Bottom of the lowest band, from local energies, in a one-dimensional lattice without a centre of inversion

A particle in the infinite continuum has H = −∇² + V, where

V = −5 C₁ + 2.5 C₂ + 2 C₃ + 4 C₄
C₁ = cos 2x
C₂ = sin 2x
C₃ = cos 3x
C₄ = sin 3x

Here x is the position times the lattice's wave number b, and energies are in units of ħ²b²/2m. Bound the least energy E₀, which is measured from V's mean.

Bounds are rounded outwards (lower ones down, upper ones up). Percentages come from the printed numbers.

Term by term V ≥ −(5×1 + 2.5×1 + 2×1 + 4×1) = −13.5, and subdividing the cell proves V ≥ v = −8.67. To improve on E₀ ≥ −8.67, write H = (∇ + ∇S)†·(∇ + ∇S) + ε, with S real and periodic. Here ε = V + ∇²S − |∇S|² is the local energy of exp(−S). The first term is nonnegative and annihilates exp(−S), so min ε ≤ E₀ ≤ max ε (Barta).

Build S from C₁, C₂, C₃ and C₄. Each symmetrized wave C below has −∇²C = tC, so its coefficient in ∇Cᵢ·∇Cⱼ is that in CᵢCⱼ times (tᵢ + tⱼ − t)/2.

wave | t | size at most
C₁ | 4 | 1
C₂ | 4 | 1
C₃ | 9 | 1
C₄ | 9 | 1
C₅ = cos x | 1 | 1
C₆ = sin x | 1 | 1
C₇ = cos 4x | 16 | 1
C₈ = sin 4x | 16 | 1
C₉ = cos 5x | 25 | 1
C₁₀ = sin 5x | 25 | 1
C₁₁ = cos 6x | 36 | 1
C₁₂ = sin 6x | 36 | 1

C₁² = 1/2 + (1/2) C₇, so |∇C₁|² = 2 − 2 C₇
C₁C₂ = (1/2) C₈, so ∇C₁·∇C₂ = −2 C₈
C₁C₃ = (1/2) C₅ + (1/2) C₉, so ∇C₁·∇C₃ = 3 C₅ − 3 C₉
C₁C₄ = (1/2) C₆ + (1/2) C₁₀, so ∇C₁·∇C₄ = 3 C₆ − 3 C₁₀
C₂² = 1/2 − (1/2) C₇, so |∇C₂|² = 2 + 2 C₇
C₂C₃ = −(1/2) C₆ + (1/2) C₁₀, so ∇C₂·∇C₃ = −3 C₆ − 3 C₁₀
C₂C₄ = (1/2) C₅ − (1/2) C₉, so ∇C₂·∇C₄ = 3 C₅ + 3 C₉
C₃² = 1/2 + (1/2) C₁₁, so |∇C₃|² = 9/2 − (9/2) C₁₁
C₃C₄ = (1/2) C₁₂, so ∇C₃·∇C₄ = −(9/2) C₁₂
C₄² = 1/2 − (1/2) C₁₁, so |∇C₄|² = 9/2 + (9/2) C₁₁

For S = s₁C₁ + s₂C₂ + s₃C₃ + s₄C₄, ε has mean −2 s₁² − 2 s₂² − 4.5 s₃² − 4.5 s₄², and its terms include C₁ times −5 − 4 s₁, C₂ times 2.5 − 4 s₂, C₃ times 2 − 9 s₃ and C₄ times 4 − 9 s₄.

The coefficients −1.25, 0.625, 2/9 and 4/9 would make ∇²S cancel V. Tuned for a term-by-term estimate, S = 0.22 C₃ + 0.44 C₄ gives
ε = −1.089 − 5 C₁ + 2.5 C₂ + 0.02 C₃ + 0.04 C₄ − 0.6534 C₁₁ + 0.8712 C₁₂.
The waves add up to at most 9.085 in size, so E₀ ≥ −10.18, which is no better than v.

Tuned for the true minimum, S = −0.44 C₁ + 0.33 C₂ + 0.1 C₃ + 0.26 C₄ gives
ε = −0.9542 − 3.24 C₁ + 1.18 C₂ + 1.1 C₃ + 1.66 C₄ − 0.2508 C₅ + 0.8844 C₆ + 0.1694 C₇ − 0.5808 C₈ − 0.7788 C₉ − 0.4884 C₁₀ − 0.2592 C₁₁ + 0.234 C₁₂.
Subdivision proves −4.66 ≤ ε ≤ 5.5 everywhere.

Since min ε is concave in S, it can be maximized numerically, and then proved by subdivision. The listed waves join S in order of their terms' sizes in the last ε above. The shortfall is measured from the upper end of −3.974206 ≤ E₀ ≤ −3.974205, which Ritz's method and a Schur complement give in 53 fully symmetric functions (the ground state is positive, so it has that symmetry).

waves in S | rounded coefficients of C₁, C₂, C₃, C₄ | E₀ ≥ | relative shortfall | time
C₁, C₂, C₃ and C₄ | −0.45, 0.33, 0.10, 0.25 | −4.646 | 17% | 12 ms
+ C₆, C₉ | −0.78, 0.28, 0.21, 0.24 | −4.322 | 8.8% | 30 ms
+ C₈, C₁₀, C₁₁ | −0.85, 0.43, 0.16, 0.25 | −4.099 | 3.1% | 39 ms
+ C₅, C₇, C₁₂ | −0.78, 0.37, 0.26, 0.090 | −3.988 | 0.35% | 62 ms
+ 12 more from the previous row's ε | −0.68, 0.39, 0.30, 0.083 | −3.97460 | 0.0099% | 0.2 s

Add one wave to C₁, C₂, C₃ and C₄ and optimize again, for six of the eight others. C₆ with a rounded coefficient of 0.83 gives E₀ ≥ −4.411 (removing 35% of the shortfall), C₈ with −0.059 gives −4.429 (32%), C₉ with −0.036 gives −4.351 (44%) and C₁₁ with −0.017 gives −4.308 (50%). C₅ and C₁₀ each remove little or nothing.

Second-order perturbation theory gives −5²×(1/2)/4 − 2.5²×(1/2)/4 − 2²×(1/2)/9 − 4²×(1/2)/9 ≈ −5.017, which is provably too low, by about 26% of |E₀|.